Counting the bound states of the well r e^(−r) + 12r e^(−4r)

In the continuum in three dimensions, H = −∇² + V(r) (ħ = 1, mass ½), with V(r) = −50(r e^(−r) + 12r e^(−4r)). For E = 0, −5 and −13, limit the number N(ℓ) of levels below E with angular momentum ℓ, and the total Σ(2ℓ + 1)N(ℓ).

Limits and their constants are rounded outwards to the digits shown (lower ones down, upper ones up), before being turned into whole counts. The tables' limits and the percentages come from the printed numbers.

In t = ln r, N(ℓ) counts the levels of −d²/dt² − q below −λ², where λ = ℓ + ½ and q = r²(E − V). At E = 0, q = 50r³e^(−r) + 600r³e^(−4r), which peaks at r ≈ 3.0. As q ≤ 67.32 ≤ 8.5², only ℓ ≤ 7 can count (Hardy). Each nodal interval needs its own share of ∫q₊^p dt, where q₊ = max(q, 0) (Bargmann for p = 1, otherwise Glaser–Martin–Grosse–Thirring):
∫q₊ dt = 475/4 = 118.75, times 1/2, gives N ≤ 59.38/λ
∫q₊² dt = 13601523/2560 ≈ 5313.1, times 3/16, gives N ≤ 996.3/λ³
∫q₊⁴ dt ≈ 1.6043×10⁷, times 945/8192, gives N ≤ 1851000/λ⁷
Solvable wells in t, with y ∝ r^b, give both limits. Morse's c + A(2y − y²) has ⌈(√A − √(λ² − c))/|b| − ½⌉ levels. Pöschl and Teller's c + Ay/(1 + y)² has ⌈(√(A + b²/4) − 2√(λ² − c))/b − ½⌉ levels. A negative count means none. Interval arithmetic proves:
(a) Aimed at ℓ = 0, y = r/3.2 allows q ≥ −6.28 + 67(2y − y²), so N ≥ ⌈7.685 − √(λ² + 6.28)⌉.
(b) Aimed at ℓ = 5, y = (r/2.8)³ allows q ≤ 21.41 + 196y/(1 + y)², so N ≤ ⌈4.194 − 2√(λ² − 21.41)/3⌉ for λ² > 21.41.
(c) Aimed at ℓ = 0, y = (r/2.2)² allows q ≤ 332y/(1 + y)², so N ≤ ⌈8.625 − λ⌉.
The table has the three integral limits that depend on λ, which are to be rounded down, and the lettered ones, which are to be rounded up. Then come the range that all the limits prove, and the true N from a validated node count.
ℓ | p=1 | p=2 | p=4 | (a) | (b) | (c) | proved | N
0 | 118.8 | 7980 | 237000000 | 5.12 | none | 8.13 | 6–9 | 7
1 | 39.6 | 296 | 109000 | 4.76 | none | 7.13 | 5–8 | 6
2 | 23.8 | 63.8 | 3040 | 4.14 | none | 6.13 | 5–7 | 5
3 | 16.97 | 23.3 | 288 | 3.38 | none | 5.13 | 4–6 | 4
4 | 13.2 | 10.94 | 49.6 | 2.53 | none | 4.13 | 3–5 | 3
5 | 10.8 | 5.99 | 12.2 | 1.64 | 2.22 | 3.13 | 2–3 | 2
6 | 9.14 | 3.63 | 3.78 | 0.71 | 1.16 | 2.13 | 1–2 | 1
7 | 7.92 | 2.37 | 1.39 | −0.23 | 0.26 | 1.13 | 0–1 | 1
The total, 155, is bracketed by 6 + 15 + 25 + 28 + 27 + 22 + 13 = 136 and 9 + 24 + 35 + 42 + 45 + 33 + 26 + 15 = 229. For ℓ ≤ 7, Bargmann alone allows 911, and all the integrals 661. Numerically, as λ rises from ½, N drops at λ ≈ 0.7214, 2.1315, 3.3084, 4.3543, 5.3634, 6.4567 and 7.6273. These have Σλ ≈ 29.9630 and Σλ³ ≈ 996.009, which are 50% and 99.97% of their Lieb–Thirring limits, 59.38 and 996.3.

At E = −5, q = −5r² + 50r³e^(−r) + 600r³e^(−4r), which peaks at r ≈ 2.1 and vanishes at 0.00793 and 3.58. As q ≤ 35.91 ≤ 6.5², only ℓ ≤ 5 can count. The integrals are about 56.077, 1406.3 and 1225200, so N ≤ 28.04/λ, 263.7/λ³ and 141400/λ⁷.
(a) Aimed at ℓ = 0, y = (r/2)^(5/4) allows q ≥ −1.68 + 36(2y − y²), so N ≥ ⌈4.300 − 4√(λ² + 1.68)/5⌉.
(b) Aimed at ℓ = 4, y = (r/1.8)³ allows q ≤ 13.61 + 100y/(1 + y)², so N ≤ ⌈2.871 − 2√(λ² − 13.61)/3⌉ for λ² > 13.61.
(c) Aimed at ℓ = 0, y = (r/1.6)² allows q ≤ 168y/(1 + y)², so N ≤ ⌈6.000 − λ⌉.
ℓ | p=1 | p=2 | p=4 | (a) | (b) | (c) | proved | N
0 | 56.1 | 2110 | 18100000 | 3.18 | none | 5.50 | 4–6 | 4
1 | 18.7 | 78.2 | 8280 | 2.71 | none | 4.50 | 3–5 | 3
2 | 11.3 | 16.9 | 232 | 2.04 | none | 3.50 | 3–4 | 3
3 | 8.02 | 6.16 | 21.98 | 1.31 | none | 2.50 | 2–3 | 2
4 | 6.24 | 2.90 | 3.79 | 0.55 | 1.16 | 1.50 | 1–2 | 1
5 | 5.10 | 1.59 | 0.93 | −0.23 | 0.16 | 0.50 | 0 | 0
The total, 51, is bracketed by 4 + 9 + 15 + 14 + 9 = 51 and 6 + 15 + 20 + 21 + 18 = 80.

At E = −13, q = −13r² + 50r³e^(−r) + 600r³e^(−4r), which peaks at r ≈ 0.99 and vanishes at 0.0217 and 2.12. As q ≤ 16.39 ≤ 4.5², only ℓ ≤ 3 can count. The integrals are about 24.937, 305.97 and 61107, so N ≤ 12.47/λ, 57.37/λ³ and 7050/λ⁷.
(a) Aimed at ℓ = 2, y = r/0.99 allows q ≥ −7.71 + 24(2y − y²), so N ≥ ⌈4.398 − √(λ² + 7.71)⌉.
(b) Aimed at ℓ = 0, y = (r/1.2)^(5/4) allows q ≥ −1.34 + 16(2y − y²), so N ≥ ⌈2.700 − 4√(λ² + 1.34)/5⌉.
(c) Aimed at ℓ = 2, y = (r/0.93)^(5/2) allows q ≤ 1.3 + 68y/(1 + y)², so N ≤ ⌈2.837 − 4√(λ² − 1.3)/5⌉ for λ² > 1.3.
(d) Aimed at ℓ = 0, y = (r/0.87)^(5/2) allows q ≤ 84y/(1 + y)², so N ≤ ⌈3.200 − 4λ/5⌉.
ℓ | p=1 | p=2 | p=4 | (a) | (b) | (c) | (d) | proved | N
0 | 24.94 | 459 | 903000 | 1.57 | 1.69 | none | 2.80 | 2–3 | 2
1 | 8.32 | 16.999 | 413 | 1.24 | 1.18 | 2.06 | 2.00 | 2 | 2
2 | 4.99 | 3.68 | 11.6 | 0.66 | 0.49 | 1.06 | 1.20 | 1–2 | 1
3 | 3.57 | 1.34 | 1.10 | −0.07 | −0.25 | 0.19 | 0.40 | 0–1 | 1
The total, 20, is bracketed by 2 + 6 + 5 = 13 and 3 + 6 + 10 + 7 = 26.